Pairing of 15 active neutrons in orbits of a spherical Nilsson potential: quasi-spin bounds

Above a frozen core, the model keeps six levels (1d5/2, 0g7/2, 2s1/2, 1d3/2, 0h11/2, 1f7/2) at ε = 0, 1, 2, 2.4, 3.5, 7.5 MeV, with room for 3, 4, 1, 2, 6, 4 time-reversed pairs. Of the 15 neutrons, one in 0h11/2 stays unpaired (seniority 1), and its fixed energy 3.5 is left out. With p_j pairs in level j, and S₊ = Σ S_j₊ creating a pair in any state,
H = 2 p₂ + 4 p₃ + 4.8 p₄ + 7 p₅ + 15 p₆ − G S₊S₋, G = 0.6 MeV.
Bound the lowest energy E in this sector.

Bounds are rounded outwards (lower ones down, upper ones up), and the terms that go into them to the safe side. Gaps come from the printed numbers, unless stated otherwise.

Blocking leaves Ω = 3, 4, 1, 2, 5, 4 places for 7 pairs. The levels are quasi-spins 3/2, 2, 1/2, 1, 5/2, 2, with S_j₊S_j₋ = p_j(Ω_j − p_j + 1). The Fermi sea p = (3, 4, 0, 0, 0, 0) gives E ≤ 8 − 0.6·(3·1 + 4·1) = 3.8. The total quasi-spin is ≤ 19/2, so its Casimir gives S₊S₋ ≤ 7·13 = 91 and E ≥ 8 − 0.6·91 = −46.6. The state φ that attains 91 fills each level to 7/19, and has energy (7/19)·116.6 − 54.6 ≤ −11.64.

Schur complement. The state φ draws 7 of 19 places without replacement, so its energy variance is (7·12/18)·[1223.08/19 − (116.6/19)²] ≤ 124.656. Orthogonal to φ the quasi-spin is ≤ 17/2, so S₊S₋ ≤ 6·12 and H ≥ 8 − 0.6·72 = −35.2. With φ's energy rounded down, the lower root of (−11.643 − E)(−35.2 − E) = 124.656 gives E ≥ −39.66.

Cauchy–Schwarz. With weights w = 0.19, 0.24, 0.08, 0.14, 0.22, 0.13 of sum 1, S₊S₋ ≤ Σ S_j₊S_j₋/w_j, so H ≥ Σ f_j(p_j) with convex f_j:
f₁ = −(0.6/0.19) p(4 − p), increments −9.47, −3.16, 3.16
f₂ = 2 p − (0.6/0.24) p(5 − p), increments −8.00, −3.00, 2.00, 7.00
f₃ = 4 p − (0.6/0.08) p(2 − p), increments −3.50
f₄ = 4.8 p − (0.6/0.14) p(3 − p), increments −3.77, 4.80
f₅ = 7 p − (0.6/0.22) p(6 − p), increments −6.64, −1.18, 4.27, 9.73, 15.18
f₆ = 15 p − (0.6/0.13) p(5 − p), increments −3.46, 5.77, 15.00, 24.23
The 7 smallest increments end at −3.16 (next: −3.00) and give p = (2, 1, 1, 1, 1, 1), so E ≥ −12.632 − 8 − 3.5 − 3.772 − 6.637 − 3.462 ≥ −38.01.

Two-level pieces. Write H as a sum of five pieces, each with one step of the spectrum and a share of G, so that E is at least the sum of their minima. With q pairs above level k, a piece is tridiagonal in q, for two quasi-spins that Perron–Frobenius makes maximal.
k | piece | quasi-spins | q | lowest ≥
1 | 2 q − 0.084 S₊S₋ | 3/2, 8 | 4 to 7 | 2.547
2 | 2 q − 0.126 S₊S₋ | 7/2, 6 | 0 to 7 | −4.531
3 | 0.8 q − 0.048 S₊S₋ | 4, 11/2 | 0 to 7 | −1.947
4 | 2.2 q − 0.132 S₊S₋ | 5, 9/2 | 0 to 7 | −6.886
5 | 8 q − 0.21 S₊S₋ | 15/2, 2 | 0 to 4 | −14.582
Piece 1 has diagonal (3.38, 4.624, 6.204, 8.12) and off-diagonal −0.084·(√180, √264, √210). Shifted by −2.547, its pivots are 0.833, 0.552, 0.284, 0.36 > 0.
Piece 2 has diagonal (−0.882, −1.024, −0.662, 0.204, 1.574, 3.448, 5.826, 8.708) and off-diagonal −0.126·(√84, √264, √450, 24, √600, √504, √294). Shifted by 4.531, its pivots are 3.65, 3.14, 2.53, 1.92, 1.33, 0.837, 0.800, 7.4 > 0.
Piece 5 has diagonal (−13.23, −5.44, 3.19, 12.66, 22.97) and off-diagonal −0.21·(√252, √360, √330, √192). Shifted by 14.582, its pivots are 1.35, 0.922, 0.556, 1.08, 30 > 0.
Summing all five, E ≥ −25.40.

Barta. No off-diagonal element of H is positive, so E is at least the least local energy Hψ/ψ of any ψ > 0. With the amplitude Π x_j^p_j on each placement of the 7 pairs, Hψ/ψ = Σ 2ε_j p_j − G[7 + (Σ p_j/x_j)(Σ (Ω_j − p_j) x_j)]. For x = 1, 0.85, 0.67, 0.62, 0.53, 0.33, the five lowest of the 340 fillings p and the highest are
(3, 1, 1, 2, 0, 0): 15.6 − 0.6·(7 + 8.895·6.52) ≥ −23.40
(3, 4, 0, 0, 0, 0): 8 − 0.6·(7 + 7.706·5.88) ≥ −23.39
(3, 3, 1, 0, 0, 0): 10 − 0.6·(7 + 8.022·6.06) ≥ −23.37
(0, 0, 0, 2, 5, 0): 44.6 − 0.6·(7 + 12.6598·8.39) ≥ −23.33
(3, 2, 1, 1, 0, 0): 12.8 − 0.6·(7 + 8.459·6.29) ≥ −23.33
(3, 0, 0, 0, 0, 4): 60 − 0.6·(7 + 15.1213·7.96) ≥ −16.42
So E ≥ −23.40.

The projected BCS state (S₁₊ + 0.82 S₂₊ + 0.68 S₃₊ + 0.63 S₄₊ + 0.51 S₅₊ + 0.29 S₆₊)⁷|blocked⟩/7! has a squared norm of about 107, the t⁷ coefficient of (1 + t)³ (1 + 0.6724 t)⁴ (1 + 0.4624 t) (1 + 0.3969 t)² (1 + 0.2601 t)⁵ (1 + 0.0841 t)⁴. It has ⟨p⟩ ≈ 1.87, 2.09, 0.422, 0.765, 1.42, 0.437 and, from unrounded values, Σ 2ε_j⟨p_j⟩ ≤ 26.0022 and ⟨S₊S₋⟩ ≥ 78.4519, so E ≤ 26.0022 − 0.6·78.4519 ≤ −21.068. Barta's least and greatest local energies Hψ/ψ for a converged ψ > 0 (340 components, 30 ms) give −21.081 ≤ E ≤ −21.080, with ⟨p⟩ ≈ 1.88, 2.10, 0.420, 0.759, 1.42, 0.424. That upper bound is a gain of 24.88 MeV on the sea, of which this projected state misses 0.048%.

The column G = 0.6 gives the gap from each lower bound above to −21.080, as a share of that gain. The other two use their own gains, and retuned, unrounded bounds.
method | G = 0.15 | G = 0.6 | G = 2.4 | time
Casimir | 1598% | 103% | 19% | <1 ms
Schur | 1686% | 75% | 2.6% | <1 ms
Cauchy–Schwarz | 322% | 68% | 42% | 60 ms
two-level pieces | 248% | 17% | 0.87% | 70 ms
Barta | 202% | 9.3% | 0.51% | 40 ms